Order of two Bloch levels at M in a tetragonal lattice with space group P4₂22

A particle in the infinite continuum has H = −∇² + V, with

V = −0.4 C₁ − 0.5 C₂ + 0.4 C₃
C₁ = cos x + cos y
C₂ = cos x cos z − cos y cos z
C₃ = sin 2x sin y sin z + sin x sin 2y sin z

The coordinates are the phases bᵢ·r of the cell's reciprocal basis, so ∇² = ∂x² + ∂y² + 1.5∂z², with energies in units of ħ²b₁²/2m. Reciprocal vectors G = (h, j, l) have integer entries, and |G|² = h² + j² + 1.5l².

At Bloch vector k = (1/2, 1/2, 0), sector A is even under (x, y, z) → (−x, y, −z) and (−y, x, z + π). Sector B is odd under (−x, y, −z) and (−y, x, z + π). Bound their lowest levels, E_A and E_B, and Δ = E_B − E_A.

Bounds are rounded outwards (lower ones down, upper ones up). Percentages, and bounds on Δ for this V, come from the printed numbers.

Term by term V ≥ −(0.4×2 + 0.5×2 + 0.4×2) = −2.6, and subdividing the cell proves V ≥ v = −1.14.

Sector A has symmetrized waves of kinetic energy 0.5, 2, 2.5, …, of which 14 are needed.

function | kinetic energy t | mean square
f₁ = cos(x/2) cos(y/2) | 0.5 | 1/4
f₂ = sin(x/2) sin(y/2) sin z | 2 | 1/8
f₃ = cos(3x/2) cos(y/2) + cos(x/2) cos(3y/2) | 2.5 | 1/2
f₄ = cos(3x/2) cos(y/2) cos z − cos(x/2) cos(3y/2) cos z | 4 | 1/4
f₅ = sin(3x/2) sin(y/2) sin z + sin(x/2) sin(3y/2) sin z | 4 | 1/4
f₆ = cos(3x/2) cos(3y/2) | 4.5 | 1/4
f₇ = sin(3x/2) sin(3y/2) sin z | 6 | 1/8
f₈ = cos(5x/2) cos(y/2) + cos(x/2) cos(5y/2) | 6.5 | 1/2
f₉ = cos(5x/2) cos(y/2) cos z − cos(x/2) cos(5y/2) cos z | 8 | 1/4
f₁₀ = sin(5x/2) sin(y/2) sin z + sin(x/2) sin(5y/2) sin z | 8 | 1/4
f₁₁ = sin(5x/2) sin(3y/2) sin z + sin(3x/2) sin(5y/2) sin z | 10 | 1/4
f₁₂ = sin(7x/2) sin(y/2) sin z + sin(x/2) sin(7y/2) sin z | 14 | 1/4
f₁₃ = sin(5x/2) sin(5y/2) sin z | 14 | 1/8
f₁₄ = sin(7x/2) sin(3y/2) sin z + sin(3x/2) sin(7y/2) sin z | 16 | 1/4

C₁f₁ = f₁ + (1/2) f₃
C₂f₁ = (1/2) f₄
C₃f₁ = (1/4) f₅ + (1/2) f₇ + (1/4) f₁₀ + (1/4) f₁₁
Vf₁ = −0.4 f₁ − 0.2 f₃ − 0.25 f₄ + 0.1 f₅ + 0.2 f₇ + 0.1 f₁₀ + 0.1 f₁₁
C₁f₃ = f₁ + (1/2) f₃ + f₆ + (1/2) f₈
C₂f₃ = −(1/2) f₄ + (1/2) f₉
C₃f₃ = (1/2) f₂ − (1/4) f₁₀ + (1/4) f₁₁ + (1/4) f₁₂ + (1/2) f₁₃ + (1/4) f₁₄
Vf₃ = −0.4 f₁ + 0.2 f₂ − 0.2 f₃ + 0.25 f₄ − 0.4 f₆ − 0.2 f₈ − 0.25 f₉ − 0.1 f₁₀ + 0.1 f₁₁ + 0.1 f₁₂ + 0.2 f₁₃ + 0.1 f₁₄

So f₁ has energy θ = 0.5 − 0.4 = 0.1, and squared couplings (after normalization) w₃ = 0.2²×2 = 0.08, w₄ = 0.25² = 0.0625, w₅ = 0.1² = 0.01, w₇ = 0.2²/2 = 0.02, w₁₀ = 0.1² = 0.01 and w₁₁ = 0.1² = 0.01. Orthogonal to f₁ and f₃, H ≥ t + v ≥ 2 − 1.14 = 0.86. So E = 0.0352 is a lower bound if the Schur complement of H − E on f₁ and f₃ is nonnegative. Each other function lowers that by at most the product of its couplings over t + v − E, which leaves 1/4 × [[a, b], [b, c]], with
a = 0.0648 − 0.0725/2.8248 − 0.02/4.8248 − 0.01/6.8248 − 0.01/8.8248 ≥ 0.03239
c = 4.5296 − 0.02/0.8248 − 0.0625/2.8248 − 0.16/3.3248 − 0.08/5.3248 − 0.0725/6.8248 − 0.01/8.8248 − 0.03/12.8248 − 0.01/14.8248 ≥ 4.4053
|b| = |−0.4 + 0.0625/2.8248 + 0.01/6.8248 − 0.01/8.8248| ≤ 0.37755
As a > 0 and ac ≥ b², E_A ≥ 0.0352. From above, f₁ + u f₃ has energy (0.1 − 0.8 u + 4.6 u²)/(1 + 2 u²), and u = 0.089 gives E_A ≤ 0.0643.

Sector B starts at t = 0.5, 2, 2.5, …, of which 14 are needed.

function | t | mean square
g₁ = sin(x/2) sin(y/2) | 0.5 | 1/4
g₂ = cos(x/2) cos(y/2) sin z | 2 | 1/8
g₃ = sin(3x/2) sin(y/2) + sin(x/2) sin(3y/2) | 2.5 | 1/2
g₄ = sin(3x/2) sin(y/2) cos z − sin(x/2) sin(3y/2) cos z | 4 | 1/4
g₅ = cos(3x/2) cos(y/2) sin z + cos(x/2) cos(3y/2) sin z | 4 | 1/4
g₆ = sin(3x/2) sin(3y/2) | 4.5 | 1/4
g₇ = cos(3x/2) cos(3y/2) sin z | 6 | 1/8
g₈ = sin(5x/2) sin(y/2) + sin(x/2) sin(5y/2) | 6.5 | 1/2
g₉ = sin(5x/2) sin(y/2) cos z − sin(x/2) sin(5y/2) cos z | 8 | 1/4
g₁₀ = cos(5x/2) cos(y/2) sin z + cos(x/2) cos(5y/2) sin z | 8 | 1/4
g₁₁ = cos(5x/2) cos(3y/2) sin z + cos(3x/2) cos(5y/2) sin z | 10 | 1/4
g₁₂ = cos(7x/2) cos(y/2) sin z + cos(x/2) cos(7y/2) sin z | 14 | 1/4
g₁₃ = cos(5x/2) cos(5y/2) sin z | 14 | 1/8
g₁₄ = cos(7x/2) cos(3y/2) sin z + cos(3x/2) cos(7y/2) sin z | 16 | 1/4

C₁g₁ = −g₁ + (1/2) g₃
C₂g₁ = (1/2) g₄
C₃g₁ = (1/4) g₅ − (1/2) g₇ − (1/4) g₁₀ + (1/4) g₁₁
Vg₁ = 0.4 g₁ − 0.2 g₃ − 0.25 g₄ + 0.1 g₅ − 0.2 g₇ − 0.1 g₁₀ + 0.1 g₁₁
C₁g₃ = g₁ − (1/2) g₃ + g₆ + (1/2) g₈
C₂g₃ = (1/2) g₄ + (1/2) g₉
C₃g₃ = (1/2) g₂ − (1/4) g₁₀ − (1/4) g₁₁ − (1/4) g₁₂ + (1/2) g₁₃ + (1/4) g₁₄
Vg₃ = −0.4 g₁ + 0.2 g₂ + 0.2 g₃ − 0.25 g₄ − 0.4 g₆ − 0.2 g₈ − 0.25 g₉ − 0.1 g₁₀ − 0.1 g₁₁ − 0.1 g₁₂ + 0.2 g₁₃ + 0.1 g₁₄

Here θ = 0.5 + 0.4 = 0.9, and w₃ = 0.2²×2 = 0.08, w₄ = 0.25² = 0.0625, w₅ = 0.1² = 0.01, w₇ = 0.2²/2 = 0.02, w₁₀ = 0.1² = 0.01 and w₁₁ = 0.1² = 0.01. Keeping g₁ and g₃, with E = 0.801 below 2 − 1.14:
a = 0.099 − 0.0725/2.059 − 0.02/4.059 − 0.01/6.059 − 0.01/8.059 ≥ 0.0559
c = 3.798 − 0.02/0.059 − 0.0625/2.059 − 0.16/2.559 − 0.08/4.559 − 0.0725/6.059 − 0.01/8.059 − 0.03/12.059 − 0.01/14.059 ≥ 3.3321
|b| = |−0.4 − 0.0625/2.059 − 0.01/6.059 + 0.01/8.059| ≤ 0.4308
As a > 0 and ac ≥ b², E_B ≥ 0.801. From above, g₁ + u g₃ has energy (0.9 − 0.8 u + 5.4 u²)/(1 + 2 u²), and u = 0.11 gives E_B ≤ 0.857.

So far 0.7367 ≤ Δ ≤ 0.8218, which already puts A lower. Now let P project on a sector's n functions of least kinetic energy, listed above or not. Ritz's upper bound ignores the rest. Schur's lower bound keeps the couplings to them, but lowers V to −1.14 among them. Aronszajn's lowers W = V + 1.14 ≥ 0 to WP(PWP)⁻¹PW, and also bounds the second level, which Temple's inequality needs.

sector | n | Ritz (upper) | Schur | Aronszajn | Temple | (upper − best lower)/splitting | time
A | 1 | 0.100 | 0.008 | 0.018 | −0.154 | 10% | 4 ms
A | 3 | 0.065 | 0.035 | 0.036 | 0.015 | 3.7% | 4 ms
A | 7 | 0.0444 | 0.0410 | 0.0411 | 0.0327 | 0.42% | 5 ms
A | 16 | 0.041534 | 0.041460 | 0.041461 | 0.041111 | 0.0093% | 6 ms
A | 37 | 0.0414679 | 0.0414659 | 0.0414659 | 0.0414495 | 0.00026% | 10 ms
B | 1 | 0.90 | 0.73 | 0.74 | no bound | 20% | 4 ms
B | 3 | 0.857 | 0.804 | 0.807 | 0.659 | 6.4% | 4 ms
B | 7 | 0.8267 | 0.8231 | 0.8232 | 0.7948 | 0.45% | 5 ms
B | 16 | 0.82384 | 0.82369 | 0.82369 | 0.82164 | 0.019% | 6 ms
B | 37 | 0.8237104 | 0.8237081 | 0.8237081 | 0.8236497 | 0.00029% | 9 ms

Hence 0.7822402 ≤ Δ ≤ 0.7822445, and A is lower. Among all the levels at this k (uncertified), E_A is band 1 and E_B is band 4.

First-order perturbation theory gives Δ = 0.8. Second order gives 0.1 − 0.08/2 − 0.0725/3.5 − 0.02/5.5 − 0.01/7.5 − 0.01/9.5 ≈ 0.0333 for A, which is provably too low, by about 1.0% of |Δ|. For B it gives 0.9 − 0.08/2 − 0.0725/3.5 − 0.02/5.5 − 0.01/7.5 − 0.01/9.5 ≈ 0.8333, which is provably too high, by about 1.2% of |Δ|.

By Hellmann–Feynman, ⟨C⟩ is a level's slope in that term's amplitude. The means in the converged states are uncertified, and the last column is proved.

term | mean in f₁ | in state A | in g₁ | in state B | Δ without the term
C₁ | 1 | 1.16 | −1 | −0.75 | [−0.000001, 0.000001]
C₂ | 0 | 0.06 | 0 | 0.09 | [0.790, 0.791]
C₃ | 0 | −0.04 | 0 | −0.05 | [0.783, 0.784]